Quantum energy of scalar vibrations on the stacked dice lattice at T = 1/2

The infinite stacked dice lattice has sites A, B and C in each cell (r₁,r₂,r₃). The bonds are A–A(0,0,1), A–B, A–B(−1,0,0), A–B(0,−1,0), B–B(0,0,1), B–C, B–C(−1,0,0), B–C(0,−1,0), C–C(0,0,1) and their translates, where a bare letter means cell 0. Each site has one displacement u, with mass 4 on A, C and 1 on B and a pinning energy (1/2)u². Bonds have energy ½κ(u − u′)², with κ = 1 on every bond. With ħ and Boltzmann's constant 1, bound W, the excess of the quantum over the classical mean energy per mode.

Bounds are rounded outwards (lower ones down, upper ones up), and the gaps between them come from the printed numbers.

W is the mean of g = T(y coth y − 1), y = √x, over the eigenvalues x = ω² of D, the matrix of force constants with each row divided by the mass of its site. As a sum of 2Tx/(x + ν²) over Matsubara frequencies ν, g(x) has derivatives of alternating sign. The absolute entries of D map the site weights (1, 6, 1) to (13/2, 72, 13/2), at most 12 times as much, so x ≤ 12, and pinning gives x ≥ 1/4.

Each of the two sites A and C has two springs to mass 4 and three springs to mass 1, so Dᵢᵢ = 3/2 and (D²)ᵢᵢ = (3/2)² + 2×1/16 + 3×1/4 = 25/8.
Site B has six springs to mass 4 and two springs to mass 1, so Dᵢᵢ = 9 and (D²)ᵢᵢ = 9² + 6×1/4 + 2×1 = 169/2.

For k = 0, 1, …, the moments mₖ = ⟨xᵏ⟩ begin 1, 4, 121/4, 2235/8, 174001/64, 3464307/128, 140137281/512. The means of (12 − x)xᵏ begin 8, 71/4, 669/8, 40559/64, 711717/128, 26149455/512. Those of (x − 1/4)xᵏ begin 15/4, 117/4, 4349/16, 169531/64, 6754613/256, 68336487/256, and with both factors 63/4, 1267/16, 39221/64, 1382875/256.

A Gauss, Radau or Lobatto rule replaces the spectrum by a few weighted nodes with the same moments up to order K, fixing none, one or both ends of x's range as nodes. The others are the roots of a polynomial that is orthogonal under the weight which vanishes at those ends. The rule integrates a Hermite interpolant of g, whose remainder has one sign, so rules with a node at 1/4 give lower bounds and the others upper bounds.
K = 1: Lobatto gives (32/47) g(1/4) + (15/47) g(12) ≈ 0.028 + 0.394, so W ≥ 0.422.
   Gauss gives g(4), so W ≤ 0.538.
K = 2: Radau gives (76/151) g(1/4) + (75/151) g(39/5) ≈ 0.021 + 0.450, so W ≥ 0.471.
   Radau gives (256/313) g(71/32) + (57/313) g(12) ≈ 0.2655 + 0.2250, so W ≤ 0.491.
K = 3: Lobatto gives (809/2021) g(1/4) + 0.4728 g(181/36) + 0.126897 g(12) ≈ 0.01641 + 0.30577 + 0.15677, so W ≥ 0.4789.
   Gauss, from the roots of 228x² − 2534x + 3239, gives 0.69065 g(1.4736) + 0.30935 g(9.6404) ≈ 0.15500 + 0.32751, so W ≤ 0.4826.
K = 4: Radau, from the roots of 5988x² − 72519x + 131618, gives 0.19918 g(1/4) + 0.51771 g(2.2230) + 0.28311 g(9.8877) ≈ 0.00816 + 0.16831 + 0.30522, so W ≥ 0.48169.
   Radau, from the roots of 12944x² − 131128x + 155635, gives 0.666576 g(1.3730) + 0.282578 g(8.7574) + 0.0508458 g(12) ≈ 0.14018 + 0.27908 + 0.06282, so W ≤ 0.48208.
K = 5: Lobatto, from the roots of 247324x² − 2673437x + 3818139, gives 0.101477 g(1/4) + 0.5830915 g(1.693491) + 0.2766993 g(9.115961) + 0.0387325 g(12) ≈ 0.0041594 + 0.1485595 + 0.2813619 + 0.0478520, so W ≥ 0.481932.
   Gauss, from the roots of 2540048x³ − 47703136x² + 244750359x − 245607482, gives 0.6481717 g(1.318584) + 0.1543085 g(7.028821) + 0.19752 g(10.433) ≈ 0.131313 + 0.129444 + 0.221236, so W ≤ 0.481993.

Gaps are relative to the last row's midpoint, W ≈ 0.482.
K | W ≥ | W ≤ | gap/W
6 | 0.4819696 | 0.4819792 | 0.0020%
7 | 0.4819716 | 0.4819731 | 0.00031%
8 | 0.48197235 | 0.48197263 | 5.8×10⁻⁵%
These rules and 16 exact moments took 0.1 s. The Wigner–Kirkwood series begins 2/3 − 121/360 + 149/504 − 174001/604800 ≈ 0.3385. At K = 8, knowing only x ≤ 24 gives W ≤ 0.48197280, and having no ceiling W ≤ 0.48197308, which multiply the gap by 1.6 and 2.6. A floor of 0 in place of 1/4 gives W ≥ 0.48197231, which multiplies it by 1.1.

The derivatives of √x and ln x alternate too, so the K = 8 rules put the zero-point energy per mode at 0.89364 ≤ ⟨ω⟩/2 ≤ 0.89451. Applied to T ln(2 sinh y), which includes the classical T ln(ω/T), they give the whole free energy per mode, 0.8549 ≤ f ≤ 0.8581.